Is there a gap in a qutrit chain with the moves 01 ↔ 10, 02 ↔ 20 and 12 ↔ 22?

Each site of an infinite chain has the states |0⟩, |1⟩, |2⟩, and H = Σhᵢ, where hᵢ acts on 2 consecutive sites as P₁ + P₂ + P₃ + P₄, with orthogonal projectors on
P₁: 2|01⟩ − |10⟩
P₂: 2|02⟩ + 3|20⟩
P₃: 3|12⟩ − |22⟩
P₄: the span of |11⟩, |21⟩
Bound Δ, the infimum of the positive spectrum over all finite defects and domain walls between zero-energy states.

All bounds are rounded outwards (lower ones down, upper ones up). The percentage width comes from the printed bounds, as does the percentage after “at least”, which is rounded down.

The moves conserve the count N(1) + N(2). Up to period 3, the repeating pattern on which no term acts is 0.

Upper bounds. H maps a finite defect in such patterns only to other shapes and positions of it, and any positive level among these is at least Δ (z is the Bloch phase per step, tried at ±1). A search of hundreds of defects for low levels gave these examples:
- …000 1 000… only hops, in steps of 1. On it 5H = 5 − 2z − 2z⁻¹. At z = 1 this is 1/5.
- …000 2 000… only hops, in steps of 1. On it 13H = 13 + 6z + 6z⁻¹. At z = −1 this is 1/13.

On 3 sites, h₁+h₂ splits the strings on which it acts into connected classes:
001 010 100: [[4,−2,0], [−2,5,−2], [0,−2,1]]/5, eigenvalues 0, 3/5, 7/5
002 020 200: [[4,6,0], [6,13,6], [0,6,9]]/13, eigenvalues 0, 7/13, 19/13
011 101 110: [[9,−2,0], [−2,5,−2], [0,−2,6]]/5, eigenvalues 3/5, 7/5, 2
012 022 102 120 202 220: [[221,−39,−52,0,0,0], [−39,53,0,0,60,0], [−52,0,66,60,0,0], [0,0,60,207,0,−39], [0,60,0,0,130,60], [0,0,0,−39,60,103]]/130, eigenvalues 0.0302, 0.208, 0.612, 1.39, …
021 201 210: [[85,30,0], [30,97,−26], [0,−26,78]]/65, characteristic polynomial (x − 2)(65x² − 130x + 61), eigenvalues (65 − 2√65)/65, (65 + 2√65)/65, 2
111 (and 1 more with this spectrum): 2
112 122 212 222: [[19,−3,0,0], [−3,10,0,−3], [0,0,19,−3], [0,−3,−3,2]]/10, characteristic polynomial (x − 1)(x − 2)(10x² − 20x + 1), eigenvalues (10 − 3√10)/10, 1, (10 + 3√10)/10, 2
121 221: [[19,−3], [−3,11]]/10, eigenvalues 1, 2

Lower bounds. Let εₘ be the least nonzero level of m consecutive terms with open ends. Terms more than 1 apart commute, so their products are ≥ 0, and ‖h‖ ≤ 1. Squaring the block and adding its translates, as Knabe did, then gives Δ ≥ (mεₘ − 1)/(m − 1), which no length below makes positive. More flexibly, a semidefinite program makes Σᵢⱼhᵢhⱼ/(m − |i − j|) − γΣhᵢ/m + Y⊗1 − 1⊗Y ≥ 0 on the block, where Y acts on the excited states of m − 1 terms, within each class of strings that they connect. Over all translates Y cancels and only distant products are missing, so H² ≥ γH and Δ ≥ γ.
m | largest matrix | εₘ ≥ | in the class of | unknowns in Y | γ | seconds
2 | 6 | 0.0302 | 012 | 5 | fails (≈ −0.47) | 0.03
3 | 16 | 0.0274 | 0012 | 54 | fails (≈ −0.024) | 0.07
4 | 40 | 0.0253 | 00012 | 375 | 0.0706 | 0.3
5 | 120 | 0.0125 | 000012 | 2782 | 0.0769230 | 6
6 | 336 | 0.00543 | 0000012 | – | not run | 0.3

What mattered at m = 4. Each version of that inequality is limited by a worst block state (uncertified), whose products at distance 0, 1, … add up to about the best γ, in units of its energy. With Y = 0 it has 15, 37, 33, 15% of its energy on successive terms, whereas Y forces equal shares.
version | % of its energy in the leading parts of h | products by distance | γ
Y = 0 | P₃: 41, P₂: 36, P₁: 23 | 1.000, −1.320, 0.051, 0.002 | none
no products beyond distance 1 | P₂: 69, P₃: 18, P₁: 12, P₄: 1 | 1.000, −1.031 | none
full | P₂: 91, P₃: 7, P₁: 2 | 1.0000, −0.9504, 0.0160, 0.0050 | 0.0706

So 0.0769230 ≤ Δ ≤ 1/13, a width of under 0.001% of the upper bound. The level ε₆ ≤ 0.00544, with 13, 29, 28, 18, 10, 2% of its energy on successive terms, lies at least 92% below Δ: the ends put it inside the bulk gap.